How much do the electrons of Th¹¹⁺ repel?

The thorium ion Th¹¹⁺ has 79 electrons and a fixed nucleus, with H = Σᵢ(−½∇ᵢ² − 90/rᵢ) + W (continuum, nonrelativistic, atomic units), where W sums 1/rᵢⱼ over 3081 pairs. Bound ⟨W⟩ and ⟨Σ1/rᵢ⟩ in an exact ground state, of energy E.

Bounds are rounded outwards (lower ones down, upper ones up). The gap and percentages come from the printed numbers.

The Hartree–Fock determinant [Xe] 4f¹⁴ 5d¹⁰ 6s ²S gives E ≤ −24332. So for any number t, a lower bound L on H + tW gives, in the ground state, t⟨W⟩ ≥ L − E ≥ L + 24332. Smearing the 79 electrons to Gaussians of width s lowers their repulsion, and their difference from a screening charge (charges q shaped like exp(−r²/a²)) has a positive Coulomb energy. Dropping that square gives Onsager's inequality W ≥ Σᵢu(rᵢ) − D, with u(r) = maxₛ[Σq erf(r/√(a² + s²))/r − 1/(√(2π)s)] and D = ΣΣqq′/√(π(a² + a′²)). That leaves independent electrons, whose lowest levels we add up. At t = 0, (q, a) = (3.5, 0.023), (14, 0.082), (34, 0.25), (27.1, 0.67) gives D ≤ 8921.30 (the unrounded sum of self-energies near 212, 954, 1845, 437 and cross terms near 649, 535, 160, 2041, 634, 1454). At a few radii, with one term for each Gaussian and the smeared electron's self-energy last, adding the terms as rounded:

r | best s | u(r) | screened charge 90 − ru
0.01 | 0.012 | 145 + 190 + 153 + 46 − 33 = 501 | 85.0
0.03 | 0.017 | 101 + 181 + 152 + 46 − 23 = 457 | 76.3
0.1 | 0.036 | 35.0 + 124.0 + 144.3 + 45.2 − 11.1 = 337.4 | 56.3
0.3 | 0.084 | 11.7 + 46.7 + 101.1 + 42.5 − 4.7 = 197.3 | 30.8
1 | 0.31 | 3.50 + 14.00 + 33.99 + 25.60 − 1.29 = 75.80 | 14.2
3 | 1.2 | 1.17 + 4.66 + 11.33 + 9.02 − 0.33 = 25.85 | 12.5

Lower bounds on the filled levels of −½∇² − 90/r + u are 1s² −3564.58, 2s² −625.74, 2p⁶ −607.05, 3s² −163.00, 3p⁶ −153.49, 3d¹⁰ −135.21, 4s² −46.02, 4p⁶ −41.56, 4d¹⁰ −33.11, 4f¹⁴ −21.41, 5s² −14.88, 5p⁶ −13.12, 5d¹⁰ −9.98, 6s −6.68, so E ≥ −15809.18 − 8921.30 ≥ −24731. That gap, 399 or 1.6% of the upper bound's size, gets divided by t, so t can't be small, while a large t distorts the atom.

The ground state's kinetic energy is |E| (virial theorem), so rescaling it gives the sharper 2|E| − t⟨W⟩ ≤ 2√(|E||L|). As |E| − √(|E||L|) grows with |E| here, 24332 may stand for |E|. The table shows both versions.

t | L | ⟨W⟩, plain | ⟨W⟩, rescaled
−1 | −35478 | ≤ 11146 | ≤ 10099
−0.95 | −34838 | ≤ 11059 | ≤ 10070
−0.7 | −31793 | ≤ 10659 | ≤ 9947
−0.5 | −29549 | ≤ 10434 | ≤ 9928
−0.3 | −27481 | ≤ 10497 | ≤ 10178
−0.2 | −26516 | ≤ 10920 | ≤ 10686
−0.1 | −25598 | ≤ 12660 | ≤ 12500
0.07 | −24156 | ≥ 2514 | ≥ 2518
0.15 | −23532 | ≥ 5333 | ≥ 5377
0.2 | −23165 | ≥ 5835 | ≥ 5906
0.3 | −22492 | ≥ 6133 | ≥ 6253
0.5 | −21384 | ≥ 5896 | ≥ 6086
0.7 | −20481 | ≥ 5501 | ≥ 5738

At t = −0.5, with u and D multiplied by 0.5, (q, a) = (2.5, 0.019), (11.1, 0.063), (33.4, 0.18), (31.9, 0.41) gives 0.5D ≤ 5715.75 (the unrounded sum of self-energies near 65.6, 390, 1236, 495 and cross terms near 238, 260, 110, 1097, 482, 1342) and, per electron, the lower bounds 1s² −3770.99, 2s² −787.78, 2p⁶ −777.21, 3s² −281.97, 3p⁶ −276.04, 3d¹⁰ −264.73, 4s² −131.55, 4p⁶ −128.28, 4d¹⁰ −122.06, 4f¹⁴ −113.42, 5s² −74.39, 5p⁶ −72.63, 5d¹⁰ −69.33, 5f −64.91, so H + tW ≥ −23832.31 − 5715.75 ≥ −29549. Hence ⟨W⟩ ≤ 2(24332 − √(24332 × 29549))/(−0.5) ≤ 9928.

At t = 0.3, with u and D multiplied by 1.3, (q, a) = (4.4, 0.026), (16.5, 0.099), (33.9, 0.33), (16, 1.1) gives 1.3D ≤ 8959.43 (the unrounded sum of self-energies near 386, 1426, 1806, 121 and cross terms near 1040, 661, 93.9, 2382, 351, 693) and, per electron, the lower bounds 1s² −3481.01, 2s² −567.51, 2p⁶ −544.34, 3s² −126.64, 3p⁶ −115.61, 3d¹⁰ −94.63, 4s² −23.50, 4p⁶ −18.96, 4d¹⁰ −10.62, 5s² −2.07, 5p⁶ −0.81, 25 at the edge of the continuum −0.01, so H + tW ≥ −13532.53 − 8959.43 ≥ −22492. Hence ⟨W⟩ ≥ 2(24332 − √(24332 × 22492))/0.3 ≥ 6253.

So 6253 ≤ ⟨W⟩ ≤ 9928, around the determinant's 8631. The width is 43% of that value and 9.2 times the energy gap, and rescaling removed 15% of the plain interval. The virial theorem also gives 90⟨Σ1/rᵢ⟩ = ⟨W⟩ + 2|E|, so ⟨Σ1/rᵢ⟩ is between (6253 + 48664)/90 ≥ 610 and (9928 + 49462)/90 ≤ 660. The determinant has 2 × 89.4 + 2 × 21.2 + 6 × 21.2 + 2 × 8.3 + 6 × 8.3 + 10 × 8.2 + 2 × 3.8 + 6 × 3.7 + 10 × 3.5 + 14 × 3.3 + 2 × 1.7 + 6 × 1.6 + 10 × 1.4 + 1 × 0.8 ≈ 636, subshell by subshell. The ratio of repulsion to nuclear attraction, ⟨W⟩/(⟨W⟩ + 2|E|), lies between 0.112 and 0.170.